Glauber dynamics of a lattice gas on the tetragonal lattice

Every site of the tetragonal lattice (each site has 4 in-plane bonds and 2 interlayer bonds) has a particle (●) or none (○). A configuration's weight has a factor 1/4 per in-plane bond with both ends occupied, 0 per interlayer bond with both ends occupied and 1/4 per particle. At rate 1 each site is redrawn given the rest. Bound the generator's least nonzero decay rate Δ, for all large periodic systems whose sides are multiples of 6 cells.

All bounds and ranges are rounded outwards (lower limits down, upper ones up). The percentage width comes from the printed bounds.

Dobrushin's bound. A one-site difference between two coupled copies heals at rate 1. It spreads to a neighbour no faster than its influence, the total variation by which it changes that neighbour's law. So Δ ≥ 1 − Σ influence. Throughout, outside neighbours are treated as independent, even if shared or adjacent, which only adds cases. A site's law, as one neighbour (the partner) changes, with one row for each value of its odds:
other neighbours | odds ●:○ without the partner | P(●) if the partner is ●, ○ | influence (decimals rounded up)
in-plane bond:
in-plane ●●●, interlayer ●● | 0:1 | 0, 0 | 0
in-plane ●●●, interlayer ○○ | 1:256 | 1/1025, 1/257 | 0.0030
in-plane ●●○, interlayer ○○ | 1:64 | 1/257, 1/65 | 192/16705
in-plane ●○○, interlayer ○○ | 1:16 | 1/65, 1/17 | 48/1105
in-plane ○○○, interlayer ○○ | 1:4 | 1/17, 1/5 | 12/85
interlayer bond:
in-plane ●●●●, interlayer ● | 0:1 | 0, 0 | 0
in-plane ●●●●, interlayer ○ | 1:1024 | 0, 1/1025 | 1/1025
in-plane ●●●○, interlayer ○ | 1:256 | 0, 1/257 | 1/257
in-plane ●●○○, interlayer ○ | 1:64 | 0, 1/65 | 1/65
in-plane ●○○○, interlayer ○ | 1:16 | 0, 1/17 | 1/17
in-plane ○○○○, interlayer ○ | 1:4 | 0, 1/5 | 1/5
Here 1 − (4·12/85 + 2·1/5) gives Δ ≥ 3/85.

Pairs. Minus the generator is a sum H of projectors hₓ = 1 − (conditional average over site x), which commute unless adjacent, so H² ≥ H + Σ{h,h′} over bonds. Also {h,h′} ≥ −c(h + h′), with c the two sites' maximal correlation given the rest. The largest distinct values:
bond | their odds without each other | joint weights | c²
in-plane | 1:4, 1:4 | [[1,16], [16,64]] | 192²/(17·80·17·80) = 144/7225
interlayer | 1:4, 1:4 | [[0,1], [1,4]] | 1²/(1·5·1·5) = 1/25
So the largest c on each bond equals the largest influence, and this gains nothing on Dobrushin.

The coefficient of h may depend on the other sites, which h leaves alone. An exact check shows {h,h′} + ah + a′h′ ≥ 0 with these a, listed by the site's odds without its partner, for partner ●, ○ (a dash where h vanishes):
interlayer bond: 1:1024 → –, 0.27; 1:256 → –, 0.004; 1:64 → –, 0.016; 1:16 → –, 0.059; 1:4 → –, 0.201
in-plane bond: 1:256 → 0.063, 0.003; 1:64 → 0.274, 0.011; 1:16 → 0.39, 0.038; 1:4 → 0.6, 0.108
Over its bonds, a site's a add up to 2·0.27 + 4·0.063 = 0.792 amid in-plane ●●●●, interlayer ○○; 2·0.004 + 0.003 + 3·0.274 = 0.833 amid in-plane ●●●○, interlayer ○○; 2·0.016 + 2·0.011 + 2·0.39 = 0.834 amid in-plane ●●○○, interlayer ○○; 2·0.059 + 3·0.038 + 0.6 = 0.832 amid in-plane ●○○○, interlayer ○○; 2·0.201 + 4·0.108 = 0.834 amid in-plane ○○○○, interlayer ○○. The largest possible sum is 0.834, so Δ ≥ 0.166.

Clusters. A semidefinite program shares the products in H² among the bonds and the connected sets of k sites, so that each set's Σb{h,h′} + Σah is ≥ 0 for every boundary. Then Δ ≥ 1 − Σa, summed over the sets that contain a site.
k | shapes | boundary cases | Δ ≥ (each a constant) | Δ ≥ (each a depends on the neighbours) | unknowns in the latter | seconds
2 | 2 | 34 | 0.0352 | 0.169 | 13 | 0.03
3 | 3 | 347 | 0.125 | 0.232 | 68 | 0.3
4 | 11 | 3956 | 0.197 | 0.280 | 250 | 14
Without the positive products of non-neighbours, k = 4 gives 0.199.

Upper bound. Δ ≤ ⟨H²⟩/⟨H⟩ for any test function. Take Σεₓuₓ, with u = 1, 0 on ●, ○ and ε alternating in sign. With dₓ = hₓuₓ, the ratio is 1 + 2Σ_bonds Re(ε*ε′)⟨dd′⟩/Σ_sites |ε|²⟨d²⟩. Each average lies between its extremes over all boundary conditions of a surrounding patch:
patch | ⟨d²⟩ | ⟨dd′⟩ in-plane | ⟨dd′⟩ interlayer | Δ ≤
12 sites (0.02 s) | 0.064 to 0.158 | 0.0045 to 0.02 | 0.007 to 0.0267 | 0.798
14 sites (0.04 s) | 0.064 to 0.155 | 0.0045 to 0.02 | 0.007 to 0.0267 | 0.794
20 sites (0.9 s) | 0.064 to 0.145 | 0.0045 to 0.0195 | 0.007 to 0.0256 | 0.780
Per cell, the last is 1 + (−4·0.0045 − 2·0.007)/(0.145). So 0.280 ≤ Δ ≤ 0.780, a width of 64% of the upper bound.